Sum-rule bounds on the polarizability of ozone

Ozone, O₃, lies in the yz plane, with z pointing from O along the bisector of its two equal bonds. It has O–O′ = 1.25 Å and ∠O′OO′ = 118°. Ĥ is the Coulomb Hamiltonian of 10 electrons (14 more are frozen) in 10 orbitals: 3b₂² 1b₁² 4b₂² 6a₁² 1a₂² of Hartree–Fock (RHF) in aug-cc-pVDZ, and the 5 virtual combinations spanning their coupled response to an electric field along x. Its rounded integrals define a finite-basis problem, not the continuum one. Energies are in Eh, with totals counted from E(RHF) = −224.298 Eh. The Fock levels are 3b₂ −0.812 (73% on O′), 1b₁ −0.800 (61% on O), 4b₂ −0.566 (100% on O′), 6a₁ −0.551 (81% on O′), 1a₂ −0.493 (100% on O′), v₁ 0.386, v₂ 0.483, v₃ 0.622, v₄ 0.660 and v₅ 0.982. Percentages are uncertified weights of orbitals on sets of like atoms and, below, of vectors in excitations i → a of the RHF determinant (only the largest are listed).

ψ is the lowest of 4936 ¹A₁ states (in C₂v). An excited state n, at ω above it, has strength s = |⟨n|X|ψ⟩|², where X sums the electrons' coordinates. Bound α_xx = 2Σs/ω in atomic units, from the sums m_k = Σsωᵏ, which are expectation values in ψ, and a sharp floor under ω. Bounds are rounded outwards. Widths are taken from the printed bounds; other table entries, intermediate steps and diagnostics use unrounded values.

X takes ψ into 4836 excited ¹B₁ states, as 32% 1b₁ → v₁, 29% 1a₂ → v₂ and 12% 6a₁ → v₃. The lowest (97% 1a₂ → v₂) has ω ≥ Δ = 0.705. Both ψ and Δ come from an untimed diagonalization, and are then verified. The sums are m₀ = 3.90203, m₁ = 3.72402, m₂ = 3.76368 and m₃ = 4.04174. Putting every ω at Δ gives Unsöld's α_xx ≤ 2m₀/Δ = 7.8041/0.705 ≈ 11.1. The mean is a₁ = m₁/m₀ = 0.95438, so by convexity α_xx ≥ 7.8041/0.95438 ≈ 8.17. With the variance b₁² = m₂/m₀ − a₁² ≈ 0.05370, the worst case is a 2×2 matrix with elements a₁, b₁ and a* that has one level at Δ. That needs a* = 0.705 + 0.05370/(0.95438 − 0.705) ≈ 0.9203, so α_xx ≤ 7.8041/(0.95438 − 0.05370/0.9203) ≈ 8.71. From m₃ the true element is a₂ ≈ 1.192, and 7.8041/(0.95438 − 0.05370/1.192) ≈ 8.582 is a lower bound again. In general the sums through m_2k fix k Lanczos steps, and α_xx = 2m₀/(a₁ − b₁²/(a₂ − b₂²/…)). As the derivatives of 1/ω alternate in sign, this is too low when cut off after a_k (Gauss), and too high when closed by the a* that puts a pole at Δ (Radau):
k | a_k | b_k | a* | α_xx ≥ | ≤ | width/middle
1 | 0.9544 | 0.2317 | 0.9203 | 8.17 | 8.71 | 6.4%
2 | 1.192 | 0.3258 | 1.096 | 8.582 | 8.621 | 0.45%
3 | 1.675 | 0.8318 | 1.900 | 8.6061 | 8.6134 | 0.085%
4 | 2.425 | 0.9000 | 2.248 | 8.6114 | 8.6127 | 0.015%

The 4 steps take 93 ms. At k = 2, Gauss puts the rounded strengths 2.841 at 0.813 and 1.061 at 1.334, and Radau 1.317 at 0.705, 2.218 at 1.007 and 0.367 at 1.530. The uncertified spectrum's main lines are 1.09 at 0.705 (97% 1a₂ → v₂), 0.923 at 0.891 (40% 1b₁ → v₁) and 0.916 at 0.947 (78% 4b₂ → v₄). Radau's pole at Δ gives 43% of its bound, and the real level 36% of α_xx. The upper side has 20% of the unrounded slack. The oscillator strengths sum to 2m₁ = 7.45, against 10 active electrons.

For comparison, coupled Hartree–Fock with all electrons and all of aug-cc-pVDZ gives α_xx = 10.3 (uncertified). At a frequency ν < 0.705, 2/ω becomes 1/(ω − ν) + 1/(ω + ν). At k = 4, the ν² coefficient of α_xx lies in [11.903, 11.940], and α_xx(ν) in:
ν | k = 1 | k = 2 | k = 4
0.21 | [8.59, 9.33] | [9.122, 9.194] | [9.1753, 9.1789]
0.42 | [10.1, 12.1] | [11.30, 11.65] | [11.536, 11.572]
0.63 | [14.4, 30.6] | [19.5, 26.4] | [22.9, 25.2]